Weighted clusters for the spin-1/2 XXZ model on a six-coordinated tetragonal net, J = (−0.5, 1), Δ = 1.5

Spins 1/2 sit on an infinite six-coordinated tetragonal net. Its 3D cell has two sites (A1, A2), and A1(0,0,1) is A1 shifted by (0,0,1) cells. Each cell's six bonds form two symmetry classes:
class 1, J₁ = −0.5: A1–A1(0,0,1), A2–A2(0,0,1) (making chains)
class 2, J₂ = 1: A1–A2, A1–A2(−1,0,−1), A1–A2(0,1,−1), A1–A2(−1,1,1) (making separate nets)
H = Σ J (SˣᵢSˣⱼ + SʸᵢSʸⱼ + Δ SᶻᵢSᶻⱼ) counts each bond once, with Δ = 1.5 and ħ = 1. Bound the ground-state energy per site, e.

Bounds are rounded outwards (lower ones down, upper ones up). Unless stated otherwise, gaps and percentages come from the printed numbers.

Let t₁, t₂ be the means of ⟨SˣSˣ + SʸSʸ⟩ over each class and z₁, z₂ those of ⟨SᶻSᶻ⟩ over each class. Then e = −0.5 t₁ + 2t₂ − 0.75 z₁ + 3z₂. One bond splits by its total Sᶻ, with levels −0.0625, 0.4375, −0.1875 in class 1; −0.875, 0.125, 0.375 in class 2. Term by term, e ≥ −0.1875 − 2 × 0.875 = −1.9375.

Any state bounds e from above. These repeat a unit along the given cell vectors, perhaps with commuting or disjoint gates on top, so that interval arithmetic can evaluate them on the infinite lattice.
optimized unit | repeated by | e ≤
two unentangled spins | (1,0,0) (0,1,0) (0,0,1) | −0.9375 + 10⁻⁶
two spins with 6 commuting gates exp(−iθSᶻSᶻ), one a bond, in local axes | (1,0,0) (0,1,0) (0,0,1) | −1.0168
one 16-site cluster | (1,1,−2) (1,0,2) (1,−1,−2) | −0.9888
one 16-site cluster joined by one 4-site and four 3-site gates | (1,1,−2) (1,0,2) (1,−1,−2) | −1.0162

For Anderson's cluster bound, spread one cell's total couplings, −1 for t₁, 4 for t₂, −1.5 for z₁ and 6 for z₂, over the matching terms in a cluster, to make an operator W. Averaged over its symmetry copies, ⟨W⟩ = 2e in the ground state, so e ≥ λ/2 for its lowest eigenvalue λ. The weights can be tuned, and other terms added with weights that cancel over equivalent places, since neither changes that average. These are six of 47 clusters tried with tuned weights, each the best trade-off of bound and simplicity in its size range, except IV, picked as a weaker contrast:
I, A1 with four of its six neighbours: A1, A1(0,0,−1), A1(0,0,1), A2(−1,0,−1), A2(0,1,−1)
II, A1 with its six neighbours: A1, A1(0,0,1), A1(0,0,−1), A2, A2(−1,0,−1), A2(0,1,−1), A2(−1,1,1)
III, A1 with five of its six neighbours and two further sites: A1, A1(0,0,−1), A2(−1,0,−1), A2(0,1,−1), A2, A2(−1,1,1), A2(0,0,−1), A2(−1,1,0)
IV, a class-1 bond with six of its ten neighbours: A1, A1(0,0,1), A1(0,0,−1), A1(0,0,2), A2, A2(−1,0,0), A2(0,1,0), A2(−1,1,1)
V, a class-1 bond with its ten neighbours: A1, A1(0,0,1), A1(0,0,−1), A1(0,0,2), A2, A2(−1,0,0), A2(0,1,0), A2(−1,1,1), A2(0,0,1), A2(−1,0,−1), A2(0,1,−1), A2(−1,1,2)
VI, a class-1 bond with its ten neighbours and two further sites: A1, A1(0,0,1), A1(0,0,−1), A1(0,0,2), A1(0,0,−2), A1(0,0,3), A2, A2(−1,0,0), A2(0,1,0), A2(−1,1,1), A2(0,0,1), A2(−1,0,−1), A2(0,1,−1), A2(−1,1,2)

The table has certified lower bounds on e, with the number of free weights in brackets. The gap is from a row's best bound to the best trial state's energy, relative to that energy's magnitude, 1.0168.
cluster | sites | bonds by class | equal weights | tuned weights | added pair terms | added four-site terms | gap | seconds
I | 5 | 2+2 | −1.2959 | −1.2959 (2) | none free | none free | 27% | 0.1
II | 7 | 2+4 | −1.0965 | none free | none free | none free | 7.8% | 0.1
III | 8 | 3+6 | −1.1470 | −1.0780 (6) | −1.0534 (12) | −1.0513 (46) | 3.4% | 1
IV | 8 | 3+4 | −1.2890 | −1.2512 (2) | none free | none free | 23% | 0.5
V | 12 | 7+8 | −1.0967 | −1.0420 (6) | −1.0402 (12) | not run | 2.3% | 1
VI | 14 | 9+8 | −1.1024 | −1.0420 (8) | −1.0400 (22) | not run | 2.3% | 7
On VI, tuned weights close 71% of the gap from −1.1024 and added pair terms 2.3%. The 7 sites of II beat the 8 of IV by 0.1547.

Number the sites of V from 1 to 12. Each row's terms share its weight evenly.
for | terms | equal weight | mean in a ground state of that W | tuned weight
t₁ | 1–2 | −1/7 | 0.011 | −0.96
t₁ | 1–3, 2–4 | −2/7 | 0.017 | −0.06
t₁ | 5–9, 6–10, 7–11, 8–12 | −4/7 | 0.004 | 0.02
t₂ | 1–5, 1–8, 2–6, 2–7 | 2 | −0.146 | 2
t₂ | 1–10, 1–11, 2–9, 2–12 | 2 | −0.146 | 2
z₁ | 1–2 | −3/14 | 0.166 | −3.15
z₁ | 1–3, 2–4 | −3/7 | 0.202 | 0
z₁ | 5–9, 6–10, 7–11, 8–12 | −6/7 | 0.226 | 1.65
z₂ | 1–5, 1–8, 2–6, 2–7 | 3 | −0.214 | 3
z₂ | 1–10, 1–11, 2–9, 2–12 | 3 | −0.214 | 3
Equal weights let z₁ be 0.166 on 1–2 but 0.226 on the equivalent 5–9. Tuning gives these two terms the weights −3.2 and 0.41, and both means become 0.191 in a mixture of the tuned W's lowest states. For total Sᶻ = 0, 1, 2, 3, 4, W's lowest levels are −2.0843, −2.0838, −2.0839, −2.0839, −2.0836, and no other sector goes below the least of them. With these rounded weights, interval Cholesky factorization proves W ≥ −2.0843, so e ≥ −1.0422. The table's −1.0420 comes from a separate certificate, with the weights tuned to seven decimals.

That optimum still tells apart operators that the lattice makes equivalent. Added terms equalize the sets (a), (b) and (c) in turn, each the best of up to four tried, using three of the six further free weights.
set | added terms | mean just before its turn | weight
(a) | Sᶻ₁Sᶻ₉, Sᶻ₁Sᶻ₁₂, Sᶻ₂Sᶻ₁₀, Sᶻ₂Sᶻ₁₁ | −0.191 | 0.77
(a) | Sᶻ₃Sᶻ₅, Sᶻ₃Sᶻ₈, Sᶻ₄Sᶻ₆, Sᶻ₄Sᶻ₇ | −0.210 | −0.77
(b) | SˣSˣ + SʸSʸ on 1–6, 1–7, 2–5, 2–8 | −0.022 | 0.11
(b) | SˣSˣ + SʸSʸ on 3–10, 3–11, 4–9, 4–12 | −0.042 | −0.11
(c) | SˣSˣ + SʸSʸ on 1–9, 1–12, 2–10, 2–11 | −0.020 | 0.08
(c) | SˣSˣ + SʸSʸ on 3–5, 3–8, 4–6, 4–7 | −0.033 | −0.08
The ten earlier weights are now −0.43, −0.59, 0.02, 1.83, 2.17, −2.16, −1.06, 1.72, 3.98, 2.02. With this rounding, W ≥ −2.0807, so e ≥ −1.0404, a gain of 0.0018. With unrounded weights, the three steps bring 57.2%, 27.4% and 15.4% of the gain. The table's −1.0402 comes from a separate certificate, with all twelve free weights tuned to seven decimals.

The best lower bound is the table's entry for VI with added pair terms, whose certificate isn't printed. So −1.0400 ≤ e ≤ −1.0168, which is 0.0793 to 0.1025 below the unentangled state's −0.9375. Quantum Monte Carlo on 1008 sites at temperature 1/40 gives an uncertified −1.0199 ± 0.0002, 87% of the way from the lower bound to the upper.
uncertified mean | optimum of cluster VI | best trial state | difference × coefficient in e
t₁ | 0.0134 | 0.0000 | 0.0067
t₂ | −0.1153 | −0.0756 | 0.0794
z₁ | 0.1919 | 0.2263 | −0.0258
z₂ | −0.2195 | −0.2320 | −0.0375
The last column adds up to 0.0228, which differs from cluster VI's gap of 0.0232 owing to rounding.

Retuning cluster V, without added terms, at other values of Δ gives these bounds, beside its uncertified means:
Δ | e ≥ | t₁ | t₂ | z₁ | z₂
0 | −0.7066 | 0.24 | −0.29 | −0.02 | −0.04
0.5 | −0.7523 | 0.21 | −0.30 | −0.004 | −0.05
1 | −0.8152 | 0.13 | −0.24 | 0.06 | −0.12
2 | −1.3220 | 0.01 | −0.08 | 0.22 | −0.23
2.5 | −1.6175 | 0.002 | −0.06 | 0.24 | −0.24
3.5 | −2.2251 | 0.001 | −0.04 | 0.24 | −0.25
Used as a trial state at another Δ, the original ground state has energy e + (−0.5 z₁ + 2z₂)(Δ − 1.5), which can't be below that row's bound. Since e ≤ −1.0168, Δ = 2.5 gives −0.5 z₁ + 2z₂ ≥ (−1.6175 + 1.0168)/1 ≥ −0.601 and Δ = 1 gives −0.5 z₁ + 2z₂ ≤ (−0.8152 + 1.0168)/(−0.5) ≤ −0.403.